Bounds on the magnetization of the depleted Kondo model on the stub chain at n = 1

Spin-½ electrons move on an infinite one-dimensional lattice with sites A, B and C in each cell. Each site i of kind A also has a localized spin ½, labelled i′. Each cell's bonds, with the far end's cell offset in brackets, are of two types:
  α (backbone): A–B, B–A(1), with t = 1
  β (stubs): A–C, with t = 2
Coordination numbers are 3 for A, 2 for B, and 1 for C.

  H = −Σ_bonds t T_ij + Σ_sites J_K S_i·S_i′,

with T_ij = Σ_σ (c†_iσ c_jσ + h.c.) and S_i the spin at i. Here J_K = −2 on A; J_K = 0 on B and C. There is n = 1 electron per site. Let m be twice the total Sᶻ per site, and e(m) the lowest energy per site at that m. How large can m be in a ground state, with and without a field term −b m?

Bounds are rounded outwards (lower ones down, upper ones up), the lines' intercepts down, trial values Φ up and the exact e(4/3) in the safe direction. Percentages come from the printed numbers, and the percentage of saturation is rounded up.

Lower bounds come from Anderson's argument. In a symmetry-averaged state equivalent terms have equal means, so one cell of H − 2bSᶻ has the same mean as any cluster operator h with the same total coefficient for each type of term. That mean is at least the lowest level of h over all particle numbers. The coefficients are optimized on the sites A0 B0 C0, and then on A0 B0 C0 A1 C1, in 0.3 s a point. Sites are named by position, so B1 is site B of cell 1. Upper bounds are from matrix-product states of bond dimension up to 56. The gap between the two is given relative to the energy 1.475 that the lowest trial state gains over uncorrelated sites, filled at random so as to minimize just the on-site terms. These have energy −0.167.

At m = 1/3, with sites numbered from 1 as listed, the coefficients on three sites, at b = 0, round to
  h = −2 T_12 − 2 T_13 − 2 S_1·S_1′.
With 0, 1, 2, … electrons the lowest levels are about 0.00, −3.09, −5.713, −5.713, −5.713, −3.09, 0.00. The proved minimum gives e ≥ −5.7130/3 ≥ −1.905.

At m = 10/9, the coefficients on three sites, at b = 2.606, round to
  h = −2 T_12 − 2 T_13 − 2 S_1·S_1′ − 5.212 Sᶻ_1 − 5.212 Sᶻ_1′ − 5.212 Sᶻ_2 − 5.212 Sᶻ_3.
The levels are about −2.61, −8.30, −10.907, −10.925, −10.907, −8.30, −2.61. The proved minimum gives e ≥ [−10.9250 + 2.606 × 10/3]/3 ≥ −0.747.

The table's other lower bounds, including all those on 5 sites, come from separate certificates that are not shown. Unless stated otherwise, what follows uses the better lower bound in each row. Full polarization is m = 4/3. Each certificate holds at every m, as a line of slope b below e(m).
m | lower bound, 3 sites | lower bound, 5 sites | upper bound | gap | the better bound's line
0 | −1.905 | −1.842 | −1.642 | 14% | −1.842
1/3 | −1.905 | −1.842 | −1.642 | 14% | −1.842
2/3 | −1.905 | −1.680 | −1.642 | 2.6% | −2.878 + 1.797m
8/9 | −1.326 | −1.281 | −1.224 | 3.9% | −2.879 + 1.797m
1 | −1.036 | −1.034 | −0.988 | 3.1% | −3.633 + 2.599m
10/9 | −0.747 | −0.745 | −0.729 | 1.1% | −3.633 + 2.599m
The fully polarized state is a single product state, with e(4/3) = −1/6 exactly.

Without a field, no line may lie above a trial energy at the ground state's m. Here the state with m = 0 reaches −1.642, so m ≤ (−1.642 + 2.878)/1.797 ≤ 0.69. That is 52% of saturation at most. By convexity and spin reversal e(0) is the minimum, so full polarization costs at least −0.167 + 1.642 = 1.475 and at most −0.166 + 1.842 = 1.676 per site. To beat the state with m = 10/9, saturation needs b ≥ (−0.167 + 0.729)/(2/9) ≥ 2.529.

In a field, m minimizes e − bm. A line a + sm and a trial value Φ of e − bm then require a + (s − b)m ≤ Φ.
  At b = 0.5 the state with m = 2/3 reaches −1.975, so m ≥ (−1.975 + 1.842)/(0 − 0.5) ≥ 0.26 and m ≤ (−1.975 + 2.878)/(1.797 − 0.5) ≤ 0.70.
  At b = 1 the state with m = 2/3 reaches −2.308, so m ≥ (−2.308 + 1.842)/(0 − 1) ≥ 0.46 and m ≤ (−2.308 + 2.878)/(1.797 − 1) ≤ 0.72.
  At b = 1.6 the state with m = 2/3 reaches −2.708, so m ≥ (−2.708 + 1.842)/(0 − 1.6) ≥ 0.54 and m ≤ (−2.708 + 2.878)/(1.797 − 1.6) ≤ 0.87.
  At b = 2.1 the state with m = 8/9 reaches −3.090, so m ≥ (−3.090 + 2.878)/(1.797 − 2.1) ≥ 0.69 and m ≤ (−3.090 + 3.633)/(2.599 − 2.1) ≤ 1.09.

Convexity also brackets the field that holds a given m between chords (lower limits under 0.01 are left out):
  m = 1/3: b ≤ (−1.642 + 1.842)/(1/3) ≤ 0.60
  m = 2/3: b ≤ (−1.224 + 1.680)/(2/9) ≤ 2.06
  m = 8/9: b ≥ (−1.281 + 1.642)/(2/9) ≥ 1.62 and b ≤ (−0.729 + 1.281)/(2/9) ≤ 2.49
  m = 1: b ≥ (−1.034 + 1.642)/(1/3) ≥ 1.82 and b ≤ (−0.166 + 1.034)/(1/3) ≤ 2.61
  m = 10/9: b ≥ (−0.745 + 0.988)/(1/9) ≥ 2.18 and b ≤ (−0.166 + 0.745)/(2/9) ≤ 2.61